Certified bond orders and spin densities of the anion of decapentaene in the Hubbard model

The neutral parent is C₁₀H₁₂, with the SMILES C=CC=CC=CC=CC=C. Its 10 carbons, numbered in that order, have one π orbital each, and the nine bonds are 1–2–…–10. The Hamiltonian is H = −t Σ hᵢⱼ + U Σ nᵢ↑nᵢ↓, where hᵢⱼ = Σσ (c†ᵢσ cⱼσ + h.c.) hops along a bond. Here t = 1 and U = 1, so energies are in units of t.

Consider the lowest state of this finite lattice model with 11 π electrons and total spin S = Sᶻ = 1/2, or the equal mixture if there are several. We bound its expectation values of 12 local operators X, such as h₁₂, Sᶻ₁, n₂↑n₂↓ and S₁·S₂. A bond's order is ⟨hᵢⱼ⟩/2.

Bounds are rounded outwards (lower ones down, upper ones up). Ratios and percentages come from the printed numbers.

The Hückel levels are ±1.919, ±1.683, ±1.310, ±0.831 and ±0.285, so 11 free electrons leave an open shell, with one in the orbital at 0.285. Atom by atom, the frontier orbital is (0.42, −0.12, −0.39, 0.23, 0.32, −0.32, −0.23, 0.39, 0.12, −0.42) at 0.285. A Lanczos vector of spin 1/2 over 52,920 determinants shows that the lowest doublet has ⟨H⟩ ≤ −8.9506, against −8.7784 for the best determinant found, a correlation energy of 0.1722. So that doublet's ⟨X⟩ lies between the least and greatest values over all moments that obey its ceiling on ⟨H⟩, make ⟨A†B⟩ a positive semidefinite matrix, and have ⟨A†Z⟩ = 0 for Z = Σnᵢ − 11 and the total Sᶻ − 1/2 and S⁺. They are also invariant under the symmetry (1↔10, 2↔9, 3↔8, 4↔7, 5↔6). A and B run over 1, cᵢσ, nᵢ, nᵢ↑nᵢ↓, cᵢ↑cᵢ↓ and the spins Sᵢ and the families below, together with adjoints, spin-rotated images and i ↔ j.

level | added | moments | ⟨H⟩ ≥ | room under the ceiling | room/correlation energy | seconds for all X
1 | nᵢ↓cᵢ↑ on the 10 atoms | 465 | −9.1206 | 0.1700 | 99% | 4.9
2 | Sᶻᵢcⱼ↑ + S⁻ᵢcⱼ↓ on the 9 bonds | 909 | −9.0331 | 0.0825 | 48% | 19
3 | Sᶻᵢcₖ↑ + S⁻ᵢcₖ↓ on the 8 pairs i, k two bonds apart | 1543 | −9.0004 | 0.0498 | 29% | 68
4 | stationarity conditions, ⟨[H, A†B]⟩ = 0, true of any eigenstate, for A and B of the form cᵢ↑ or nᵢ↓cᵢ↑ | 1667 | −8.9999 | 0.0493 | 29% | 100

Each end of each interval on ⟨X⟩ has its own verified certificate.

X | free electrons | level 1 | level 2 | level 3 | level 4 | symmetry-averaged trial state
h₁₂ | 1.614 | [1.20, 1.81] | [1.32, 1.75] | [1.383, 1.713] | [1.469, 1.640] | 1.581
h₂₃ | 1.093 | [0.72, 1.42] | [0.84, 1.34] | [0.892, 1.274] | [1.008, 1.152] | 1.077
h₃₄ | 1.315 | [0.91, 1.57] | [1.04, 1.49] | [1.111, 1.452] | [1.205, 1.354] | 1.298
h₄₅ | 1.237 | [0.80, 1.55] | [0.95, 1.47] | [1.012, 1.407] | [1.121, 1.299] | 1.221
h₅₆ | 1.252 | [0.70, 1.65] | [0.87, 1.53] | [0.966, 1.469] | [1.105, 1.337] | 1.236
h₁₂ − h₂₃ | 0.521 | [−0.17, 1.05] | [0.01, 0.88] | [0.129, 0.806] | [0.337, 0.614] | 0.504
Sᶻ₁ | 0.089 | [−0.09, 0.28] | [−0.03, 0.23] | [0.004, 0.208] | [0.063, 0.151] | 0.110
Sᶻ₂ | 0.007 | [−0.15, 0.15] | [−0.11, 0.11] | [−0.089, 0.076] | [−0.032, 0.020] | −0.011
n₂↑n₂↓ | 0.257 | [0.11, 0.39] | [0.148, 0.335] | [0.164, 0.309] | [0.198, 0.273] | 0.235
n₃↑n₃↓ | 0.325 | [0.10, 0.42] | [0.16, 0.38] | [0.197, 0.362] | [0.234, 0.323] | 0.286
S₁·S₂ | −0.243 | [−0.54, 0.54] | [−0.397, −0.198] | [−0.374, −0.221] | [−0.348, −0.239] | −0.302
S₂·S₃ | −0.111 | [−0.54, 0.54] | [−0.251, −0.061] | [−0.213, −0.076] | [−0.196, −0.088] | −0.132

Level 2 proves that bond 1–2 has a higher order than 2–3. No level proves that the interaction lowers ⟨n₂↑n₂↓⟩, that the interaction lowers ⟨S₁·S₂⟩ or that the spin density on atom 2 is negative, as in the trial state. Subtracting level 4's intervals of h₁₂ and h₂₃ would give [0.317, 0.632], 1.14 times as wide as bounding the difference itself. Stationarity narrows the intervals by 21% for S₂·S₃ up to 68% for Sᶻ₂.

A worse trial state raises the ceiling. At level 3 the interval for h₂₃ then grows like this:

ceiling raised by | room | interval | width/√room
0 | 0.0498 | [0.892, 1.274] | 1.7
0.05 | 0.0998 | [0.806, 1.346] | 1.7
0.1 | 0.1498 | [0.738, 1.399] | 1.7
0.7 | 0.7498 | [0.255, 1.707] | 1.7

From the first row to the third, the width goes as the room to the power 0.50, near the ½ expected if the least energy at fixed ⟨X⟩ is quadratic in ⟨X⟩.